He in a trap: a lower bound from the local energy, built term by term

Electrons 1 and 2 move around a fixed nucleus of charge 2. Their distances from it are a and b, and from each other u, and ∇ acts on the coordinates of both. A harmonic trap of frequency 6 pulls both towards the nucleus. E is the ground-state energy. In atomic units
  H = −∇²/2 + V, with V = −2/a − 2/b + 1/u + 18a² + 18b².
A large variational calculation gives E ≈ 7.7767 (computed). The task is to prove a lower bound without a basis set.

Use Hylleraas's coordinates s = a + b, t = a − b and u. Let p = ab, and let c = (a² + b² − u²)/(2ab) be the cosine of the angle at the nucleus. So V = 1/u − 2s/p + 9s² + 9t², and the configurations are |t| ≤ u ≤ s. The lowest state is unique and has no nodes, so it is a function of s, t and u that is even in t. With Δ = ∇²,
  |∇s|² = 2, |∇t|² = 2, |∇u|² = 2, ∇s·∇t = 0, ∇s·∇u = s(1 − c)/u, ∇t·∇u = t(1 + c)/u, Δs = 2s/p, Δt = −2t/p, Δu = 4/u.

The local energy of φ = exp(−S) is
  W = Hφ/φ = V + ΔS/2 − |∇S|²/2.
For any state ψ of this form, integration by parts gives ⟨ψ|H − W|ψ⟩ = ∫|∇ψ − ψ∇φ/φ|²/2 ≥ 0, so E ≥ inf W (Barta's inequality). Here S must be finite inside the region. It may have cusps, but no kink across a surface, which would add a delta function to W. W is concave in the coefficients of S, so optimizing them is a convex problem with one constraint for each configuration, and only a few constraints are active. Adding a multiple of f to S changes W at the rate Δf/2 − ∇S·∇f. It can raise the best bound by at most its coefficient times the sum of these rates, weighted by the active constraints' Lagrange multipliers. Limits are for ε → 0⁺. Where W diverges, the constraint is that its leading coefficient is not negative, and the rates are those of that coefficient. The rates use the printed coefficients. Multipliers and optimized values are only computed. The multipliers add up to 1, apart from those where W diverges, and negligible ones are left out. “Proved” means that W ≥ the bound, with its denominators cleared, was verified rigorously for all configurations by Bernstein subdivision. Proved bounds are rounded down, and the gaps and their percentages come from the bounds and E as printed.

Start with S = αs + βu + γ(a² + b²), for which
  W = (2β + 1)/u + 6γ − β² + (α − 2)s/p + 9s² + 9t² − (α + γa + γb)² − (γa − γb)² − βs(1 − c)(α + γa + γb)/u − βt(1 + c)(γa − γb)/u.
With γ = 2, β = −0.2 and α = 2, E ≥ 6.81 is proved, which leaves a gap of 0.97 to the computed E.
At the optimum, the active constraints are:
  (1) s = 0.85, t = 0, u = 0.51 (74° apart as seen from the nucleus): multiplier 1
  (2) s = 1 + ε, t = 1, u = 1 (electron 2 at the nucleus, in line on the same side of the nucleus): εW → 2α − 4, multiplier 1.2
Constraint (1) lies on t = 0, where
  W = −β²(s² − u²)/s² + 4(α − 2)/s + (2β + 1)/u + 6γ + 9s² − (α + βu/s + γs)².

Each new term comes from a scan of simple ones, with constants sized from the variational wave function. Every candidate in turn is added, with all the coefficients roughly optimized, and one is picked by how much of the gap it closes, with a penalty for a long Δf. The other candidates shown are sampled afterwards, favouring those that gain, but leaving out any that beat it or nearly tie. Pairs of the candidates shown are tried too, though some may be skipped. A pair is kept only if it looks clearly better than those tried that include the term picked and have no tiny coefficient. The search also tries dropping a term that it added earlier, or changing any constant in it. These tries are reported only when they are adopted.

Round 1. About 100 candidates are tried for a term δf, including these:
  f = u², Δf = 12.
  f = ln(0.2 + t²), Δf = 4/(0.2 + t²) − 4t²/(p(0.2 + t²)) − 8t²/(0.2 + t²)².
  f = ln(0.2 + s − u), Δf = −4/(u(0.2 + s − u)) + 2s/(p(0.2 + s − u)) − 4/(0.2 + s − u)² + 2s(1 − c)/(u(0.2 + s − u)²).
  f = st²/(0.3 + s² + t²), Δf = 4s/(0.3 + s² + t²) − 2st²/(p(0.3 + s² + t²)) − 32st²/(0.3 + s² + t²)² − 4s³t²/(p(0.3 + s² + t²)²) + 4st⁴/(p(0.3 + s² + t²)²) + 16s³t²/(0.3 + s² + t²)³ + 16st⁴/(0.3 + s² + t²)³.
  f = ln(0.5 + a²) + ln(0.5 + b²), Δf = 6/(0.5 + a²) − 4a²/(0.5 + a²)² + 6/(0.5 + b²) − 4b²/(0.5 + b²)².
  f = t²/(0.2 + t²), Δf = 4/(0.2 + t²) − 4t²/(p(0.2 + t²)) − 20t²/(0.2 + t²)² + 4t⁴/(p(0.2 + t²)²) + 16t⁴/(0.2 + t²)³.
  f = t²u/s², Δf = 4t²(1 + 2c)/(s²u) + 4u/s² + 12t²u/s⁴ − 8t²u/(s²p).
With all the coefficients optimized again:
  f | rates at (1), (2) | weighted sum | best δ | bound
  u² | 1.9, 0 | 1.9 | 0.12 | 7.05
  ln(0.2 + t²) | 10, −3.3 | 6.0 | 0.024 | 6.94
  ln(0.2 + s − u) | −7.1, 10 | 4.9 | 0.018 | 6.90
  st²/(0.3 + s² + t²) | 1.7, −0.87 | 0.66 | 0.18 | 6.92
  ln(0.5 + a²) + ln(0.5 + b²) | −1.7, 0 | −1.7 | −0.36 | 7.31
  t²/(0.2 + t²) | 10, −0.56 | 9.3 | 0.017 | 6.92
  t²u/s² | 1.4, −8 | −8.2 | −0.046 | 7.04
Keep ln(0.5 + a²) + ln(0.5 + b²), so that S = αs + βu + γ(a² + b²) + δ(ln(0.5 + a²) + ln(0.5 + b²)).
With δ = −0.36, γ = 2.5, β = −0.2 and α = 2, E ≥ 7.3 is proved, which leaves a gap of 0.48.
At the optimum, the active constraints are:
  (1) s = 0.71, t = 0, u = 0.59 (112° apart as seen from the nucleus): multiplier 0.51
  (2) s = 0.86, t = 0.51, u = 0.51 (in line on the same side of the nucleus): multiplier 0.49
  (3) s = 1 + ε, t = 1, u = 1 (electron 2 at the nucleus, in line on the same side of the nucleus): εW → 2α − 4, multiplier 0.31

Round 2. About 90 candidates are tried for a term ηf, including these:
  f = u³/(0.3 + s)², Δf = 24u/(0.3 + s)² − 12su(1 − c)/(0.3 + s)³ − 4su³/(p(0.3 + s)³) + 12u³/(0.3 + s)⁴.
  f = u²/(2 + u), Δf = 12/(2 + u) − 12u/(2 + u)² + 4u²/(2 + u)³.
  f = s²/(2 + s), Δf = 4/(2 + s) + 4s²/(p(2 + s)) − 8s/(2 + s)² − 2s³/(p(2 + s)²) + 4s²/(2 + s)³.
  f = t²/(0.05 + t²), Δf = 4/(0.05 + t²) − 4t²/(p(0.05 + t²)) − 20t²/(0.05 + t²)² + 4t⁴/(p(0.05 + t²)²) + 16t⁴/(0.05 + t²)³.
  f = ln(0.3 + s² + t²), Δf = 80(9 + 20s² + 20t²)/(3 + 10s² + 10t²)².
  f = t²u/s, Δf = 6t²(1 + c)/(su) + 4u/s + 4t²u/s³ − 6t²u/(sp).
  f = t²/(2 + s)², Δf = 4/(2 + s)² − 4t²/(p(2 + s)²) − 4st²/(p(2 + s)³) + 12t²/(2 + s)⁴.
With all the coefficients optimized again:
  f | rates at (1), (2), (3) | weighted sum | best η | bound
  u³/(0.3 + s)² | −0.26, 4.0, −1.8 | 1.3 | no gain (meaning under about 1% of what is left to gain)
  u²/(2 + u) | −0.27, 1.3, 0 | 0.50 | 0.51 | 7.48
  s²/(2 + s) | 0.053, 0.15, 1.1 | 0.44 | no gain
  t²/(0.05 + t²) | 40, −5.7, −0.18 | 18 | 0.00054 | 7.32
  ln(0.3 + s² + t²) | 0.50, −4.6, 0 | −2.0 | −0.076 | 7.43
  t²u/s | 1.7, 0.95, −6 | −0.53 | no gain
  t²/(2 + s)² | 0.27, −0.49, −0.59 | −0.29 | −0.13 | 7.32
Keep u²/(2 + u), so that S = αs + βu + γ(a² + b²) + δ(ln(0.5 + a²) + ln(0.5 + b²)) + ηu²/(2 + u).
With η = 0.5, δ = −0.43, γ = 2.59, β = −0.39 and α = 2, E ≥ 7.47 is proved, which leaves a gap of 0.31.
At the optimum, the active constraints are:
  (1) s = 0.7, t = 0.4, u = 0.4 (in line on the same side of the nucleus): multiplier 0.57
  (2) s = 0.78, t = 0, u = 0.78 (in line on opposite sides of the nucleus): multiplier 0.33
  (3) s = 1.2, t = 0.5, u = 1.2 (in line on opposite sides of the nucleus): multiplier 0.1
  (4) s = 1 + ε, t = 1, u = 1 (electron 2 at the nucleus, in line on the same side of the nucleus): εW → 2α − 4, multiplier 0.04
Constraint (2) lies on s = u, t = 0, where
  W = (4α + 2β − 7)/u + 6γ + 9u² + 6δ/(0.5 + 0.25u²) − δu²/(0.5 + 0.25u²)² + 6η/(2 + u) − 6ηu/(2 + u)² + 2ηu²/(2 + u)³ − (α + β + γu + δu/(0.5 + 0.25u²) + 2ηu/(2 + u) − ηu²/(2 + u)²)².

Round 3. About 90 candidates are tried for a term ζf, including these:
  f = ln(0.3 + s² + t²).
  f = t²u/(0.3 + s)³, Δf = 4t²(2 + c)/(u(0.3 + s)³) + 4u/(0.3 + s)³ − 4t²u/(p(0.3 + s)³) + 6st²(c − 1)/(u(0.3 + s)⁴) − 6st²u/(p(0.3 + s)⁴) + 24t²u/(0.3 + s)⁵.
  f = t²/u, Δf = −4t²(1 + c)/u³ + 4/u − 4t²/(up).
  f = t²u/s².
  f = t²/(0.2 + u)², Δf = 4/(0.2 + u)² − 4t²/(p(0.2 + u)²) − 8t²(2 + c)/(u(0.2 + u)³) + 12t²/(0.2 + u)⁴.
  f = t²/(0.2 + u), Δf = 4/(0.2 + u) − 4t²/(p(0.2 + u)) − 4t²(2 + c)/(u(0.2 + u)²) + 4t²/(0.2 + u)³.
With all the coefficients optimized again:
  f | rates at (1), (2), (3), (4) | weighted sum | best ζ | bound
  ln(0.3 + s² + t²) | −1.3, −1.3, −7.7, 0 | −1.9 | −0.070 | 7.577
  t²u/(0.3 + s)³ | 1.5, 1.2, −0.25, −3.9 | 1.1 | 0.021 | 7.491
  t²/u | −16, 2.6, −0.24, −4 | −8.4 | −0.021 | 7.635
  t²u/s² | 3.1, 2.6, −1.1, −8 | 2.2 | 0.0097 | 7.491
  t²/(0.2 + u)² | −21, 2.1, 0.62, −2.8 | −11 | −0.013 | 7.600
  t²/(0.2 + u) | −9.4, 2.0, −0.43, −3.3 | −4.9 | −0.031 | 7.579
Keep t²/u, so that S = αs + βu + γ(a² + b²) + δ(ln(0.5 + a²) + ln(0.5 + b²)) + ηu²/(2 + u) + ζt²/u.
With ζ = −0.02, η = 0.46, δ = −0.4, γ = 2.615, β = −0.405 and α = 1.963, E ≥ 7.632 is proved, which leaves a gap of 0.14.
At the optimum, the active constraints are:
  (1) s = 0.65, t = 0, u = 0.4 (76° apart as seen from the nucleus): multiplier 0.35
  (2) s = 0.73, t = 0, u = 0.73 (in line on opposite sides of the nucleus): multiplier 0.35
  (3) s = 0.95, t = 0.53, u = 0.53 (in line on the same side of the nucleus): multiplier 0.27
  (4) s = 1.8, t = 0, u = 1.8 (in line on opposite sides of the nucleus): multiplier 0.03
  (5) s = ε, t = 0, u = ε (both at the nucleus, in line on opposite sides of the nucleus): εW → 4α + 2β + 2ζ − 7, multiplier 0.28

Round 4. About 90 candidates are tried for a term κf, including these:
  f = ln(0.05 + s − u), Δf = −4/(u(0.05 + s − u)) + 2s/(p(0.05 + s − u)) − 4/(0.05 + s − u)² + 2s(1 − c)/(u(0.05 + s − u)²).
  f = ln(0.05 + a²) + ln(0.05 + b²), Δf = 6/(0.05 + a²) − 4a²/(0.05 + a²)² + 6/(0.05 + b²) − 4b²/(0.05 + b²)².
  f = su²/(0.3 + s² + t²).
  f = t⁴/s², Δf = 24t²/s² + 12t⁴/s⁴ − 12t⁴/(s²p).
  f = t²u/s².
  f = ln(0.05 + t²), Δf = 4/(0.05 + t²) − 4t²/(p(0.05 + t²)) − 8t²/(0.05 + t²)².
  f = t²/(0.5 + s²), Δf = 4/(0.5 + s²) − 4t²/(p(0.5 + s²)) − 4t²/(0.5 + s²)² − 4s²t²/(p(0.5 + s²)²) + 16s²t²/(0.5 + s²)³.
With all the coefficients optimized again:
  f | rates at (1), (2), (3), (4), (5) | weighted sum | best κ | bound
  ln(0.05 + s − u) | −14, 55, −17, 22, 40 | 22 | 0.0015 | 7.642
  ln(0.05 + a²) + ln(0.05 + b²) | −4.5, −8.8, −2.0, −23, 0 | −5.9 | −0.016 | 7.692
  su²/(0.3 + s² + t²) | 2.0, −5.4, 2.1, −14, 0 | −1.0 | −0.0034 | 7.638
  t⁴/s² | 0, 0, 1.1, 0, 0 | 0.30 | no gain
  t²u/s² | 1.9, 2.7, 2.5, 1.1, 2 | 2.9 | 0.00065 | 7.637
  ln(0.05 + t²) | 40, 40, −22, 40, 0 | 23 | 0.00052 | 7.644
  t²/(0.5 + s²) | 2.2, 1.9, −1.7, 0.53, 0 | 0.99 | 0.0017 | 7.637
Keep ln(0.05 + a²) + ln(0.05 + b²), so that S = αs + βu + γ(a² + b²) + δ(ln(0.5 + a²) + ln(0.5 + b²)) + ηu²/(2 + u) + ζt²/u + κ(ln(0.05 + a²) + ln(0.05 + b²)).
With κ = −0.016, ζ = −0.037, η = 0.37, δ = −0.31, γ = 2.57, β = −0.366 and α = 1.9515, E ≥ 7.689 is proved, which leaves a gap of 0.088.
At the optimum, the active constraints are:
  (1) s = 0.72, t = 0.39, u = 0.51 (66° apart as seen from the nucleus): multiplier 0.44
  (2) s = 0.65, t = 0, u = 0.39 (74° apart as seen from the nucleus): multiplier 0.39
  (3) s = 1.4, t = 0, u = 1.4 (in line on opposite sides of the nucleus): multiplier 0.15
  (4) s = 0.31, t = 0, u = 0.24 (101° apart as seen from the nucleus): multiplier 0.02
  (5) s = ε, t = 0, u = ε (both at the nucleus, in line on opposite sides of the nucleus): εW → 4α + 2β + 2ζ − 7, multiplier 0.093

Round 5. About 50 candidates are tried for a term νf, including these:
  f = ln(0.2 + s − u).
  f = t²/(0.2 + u).
  f = u²/(1 + s)², Δf = 12/(1 + s)² − 8s(1 − c)/(1 + s)³ − 4su²/(p(1 + s)³) + 12u²/(1 + s)⁴.
  f = ln(0.5 + s − u), Δf = −4/(u(0.5 + s − u)) + 2s/(p(0.5 + s − u)) − 4/(0.5 + s − u)² + 2s(1 − c)/(u(0.5 + s − u)²).
  f = u/(2 + s)², Δf = 4/(u(2 + s)²) − 4s(1 − c)/(u(2 + s)³) − 4su/(p(2 + s)³) + 12u/(2 + s)⁴.
  f = u²/(s + u), Δf = 4(3s³ − st² − 2su² − 2t²u)/((s + u)²(s² − t²)).
With all the coefficients optimized again:
  f | rates at (1), (2), (3), (4), (5) | weighted sum | best ν | bound
  ln(0.2 + s − u) | −5.5, −7.6, 7.1, 6.1, 10 | −3.3 | −0.0039 | 7.702
  t²/(0.2 + u) | −4.5, 3.4, 1.3, 4.5, 0 | −0.37 | −0.017 | 7.696
  u²/(1 + s)² | 0.60, 0.95, −2.2, 1.6, 0 | 0.34 | 0.074 | 7.714
  ln(0.5 + s − u) | −1.5, −3.7, 2.9, 4.4, 4 | −1.2 | −0.017 | 7.709
  u/(2 + s)² | −0.0082, 0.17, −0.27, 0.42, 0.5 | 0.077 | 0.35 | 7.715
  u²/(s + u) | 0.69, 1.6, −4.6, 2.3, 0.5 | 0.33 | 0.087 | 7.719
Keep u²/(s + u), so that S = αs + βu + γ(a² + b²) + δ(ln(0.5 + a²) + ln(0.5 + b²)) + ηu²/(2 + u) + ζt²/u + κ(ln(0.05 + a²) + ln(0.05 + b²)) + νu²/(s + u).
With ν = 0.087, κ = −0.0146, ζ = −0.033, η = 0.38, δ = −0.327, γ = 2.582, β = −0.434 and α = 1.9727, E ≥ 7.717 is proved, which leaves a gap of 0.060.

In all, S = 1.9727s − 0.434u + 2.582(a² + b²) − 0.327(ln(0.5 + a²) + ln(0.5 + b²)) + 0.38u²/(2 + u) − 0.033t²/u − 0.0146(ln(0.05 + a²) + ln(0.05 + b²)) + 0.087u²/(s + u)
gives E ≥ 7.717. The gap is 6.2% of the first one. Optimized, all the terms give 7.719, and leaving out one that was added earlier would give:
  without ln(0.5 + a²) + ln(0.5 + b²): 7.44
  without u²/(2 + u): 7.54
  without t²/u: 7.52
  without ln(0.05 + a²) + ln(0.05 + b²): 7.640